Ising network of seven spins with a uniform cavity mode

With Pauli matrices X, Y, Z, and no cut-off on the quanta, whose energy is the unit,
H = h + a†a + gV(a + a†), g = 0.3,
h = 0.5(X₁ + X₂ + X₃ + X₄ + X₅ + X₆ + X₇) − 0.25(Z₁Z₂ + Z₂Z₃ + Z₂Z₄ + Z₃Z₄ + Z₃Z₇ + Z₄Z₅ + Z₅Z₆ + Z₅Z₇),
V = Z₁ + Z₂ + Z₃ + Z₄ + Z₅ + Z₆ + Z₇.
Enclose the lowest energy E.

Bounds are rounded outwards (lower ones down, upper ones up). Gaps come from the printed numbers.

h has the lowest level −3.798. With |A|² = A†A, dropping |a + gV|² leaves h − 0.09V² ≥ −6.955, where
V² = 7 + 2(Z₁Z₂ + Z₁Z₃ + Z₁Z₄ + Z₁Z₅ + Z₁Z₆ + Z₁Z₇ + Z₂Z₃ + Z₂Z₄ + Z₂Z₅ + Z₂Z₆ + Z₂Z₇ + Z₃Z₄ + Z₃Z₅ + Z₃Z₆ + Z₃Z₇ + Z₄Z₅ + Z₄Z₆ + Z₄Z₇ + Z₅Z₆ + Z₅Z₇ + Z₆Z₇).
The bound ignores the commutators
C = [h, V] = −i(Y₁ + Y₂ + Y₃ + Y₄ + Y₅ + Y₆ + Y₇),
D = [V, C] = −2(X₁ + X₂ + X₃ + X₄ + X₅ + X₆ + X₇),
C†C = 7 + 2(Y₁Y₂ + Y₁Y₃ + Y₁Y₄ + Y₁Y₅ + Y₁Y₆ + Y₁Y₇ + Y₂Y₃ + Y₂Y₄ + Y₂Y₅ + Y₂Y₆ + Y₂Y₇ + Y₃Y₄ + Y₃Y₅ + Y₃Y₆ + Y₃Y₇ + Y₄Y₅ + Y₄Y₆ + Y₄Y₇ + Y₅Y₆ + Y₅Y₇ + Y₆Y₇).

Eigenstates have ⟨[H, Va]⟩ = ⟨(C − V)a − gV²⟩ = 0. Adding cg times this and its adjoint turns the square into |a + g(1 − c)V − gcC|², and leaves h − g²[(1 + c²)V² − c(1 − c)D + c²C†C]. Its lowest level, a lower bound on E for any c, is at least −6.952 at c = 0.01, −6.949 at 0.02, −6.948 at 0.03, −6.948 at 0.05 and −6.966 at 0.1 (near the best of eleven values tried, 70 ms in all). For c = 0.03 the operator is
h − 0.090081V² + 0.002619D − 0.000081C†C = −0.631134 + 0.494762(X₁ + X₂ + X₃ + X₄ + X₅ + X₆ + X₇) − 0.000162(Y₁Y₂ + Y₁Y₃ + Y₁Y₄ + Y₁Y₅ + Y₁Y₆ + Y₁Y₇ + Y₂Y₃ + Y₂Y₄ + Y₂Y₅ + Y₂Y₆ + Y₂Y₇ + Y₃Y₄ + Y₃Y₅ + Y₃Y₆ + Y₃Y₇ + Y₄Y₅ + Y₄Y₆ + Y₄Y₇ + Y₅Y₆ + Y₅Y₇ + Y₆Y₇) − 0.430162(Z₁Z₂ + Z₂Z₃ + Z₂Z₄ + Z₃Z₄ + Z₃Z₇ + Z₄Z₅ + Z₅Z₆ + Z₅Z₇) − 0.180162(Z₁Z₃ + Z₁Z₄ + Z₁Z₅ + Z₁Z₆ + Z₁Z₇ + Z₂Z₅ + Z₂Z₆ + Z₂Z₇ + Z₃Z₅ + Z₃Z₆ + Z₄Z₆ + Z₄Z₇ + Z₆Z₇).

The adiabatic bound works with the coordinate q = (a + a†)/2 instead. The zero-point energy of an oscillator of frequency κ gives a†a ≥ (1 − κ²)q² − (1 − κ)/2, and what is left can be minimized at each q. The lowest level of h + 0.6qV is concave in q, so it lies above its chords, and its slope is at most 4.2 in size. At q = 0, ±0.4, …, ±2.8 it is at least −3.798, −4.792, −6.204, −7.722, −9.294, −10.895, −12.516, −14.149. With κ = 0.05 the worst piece is −2.79 − 4.0525q + 0.9975q² − 0.475, at q ≈ 2.031, so E ≥ −7.381. A finer and wider grid gives −7.381 at κ = 0.05, and a coherent state at q = 2 gives E ≤ −6.894.

Ritz gives −4.726 with 1 quantum, −5.445 with 2, −6.286 with 4, −6.839 with 8 and −6.907099 with 16. From below, E ≥ x if every 128×128 pivot Fₙ = h + n − x − (n + 1)g²VFₙ₊₁⁻¹V is positive, where a completed square shows Fₙ ≥ n/2 for large n. With that and Ritz at 35 quanta, E is in [−6.9071177, −6.9071176] (0.5 s). Relative to the shift from h's level (≈ 3.11) the gaps are 1.5% (square), 1.3% (commutator) and 15% (adiabatic).

uncertified means | h | V² | D | C†C
lowest level at c = 0 | −2.92 | 44.78 | 4.42 | 6.30
at c = 0.03 | −2.92 | 44.88 | 4.37 | 6.33
Ritz state, with ⟨a†a⟩ ≈ 4.0 | −2.84 | 45.49 | 3.98 | 6.89

As g varies, with the lower bounds on the left:
g | square | commutator (c) | adiabatic (κ) | E | coherent state
0.075 | −3.896 | −3.890 (0.2) | −4.010 (0.7) | [−3.872, −3.871] | −3.797
0.15 | −4.292 | −4.279 (0.1) | −4.573 (0.3) | [−4.219, −4.218] | −4.152
0.225 | −5.272 | −5.262 (0.05) | −5.657 (0.1) | [−5.208, −5.207] | −5.185
0.3 | −6.955 | −6.948 (0.03) | −7.381 (0.05) | [−6.908, −6.907] | −6.894
0.45 | −12.217 | −12.212 (0.02) | −12.680 (0.05) | [−12.185, −12.184] | −12.180
0.6 | −19.820 | −19.817 (0.01) | −20.297 (0) | [−19.798, −19.797] | −19.791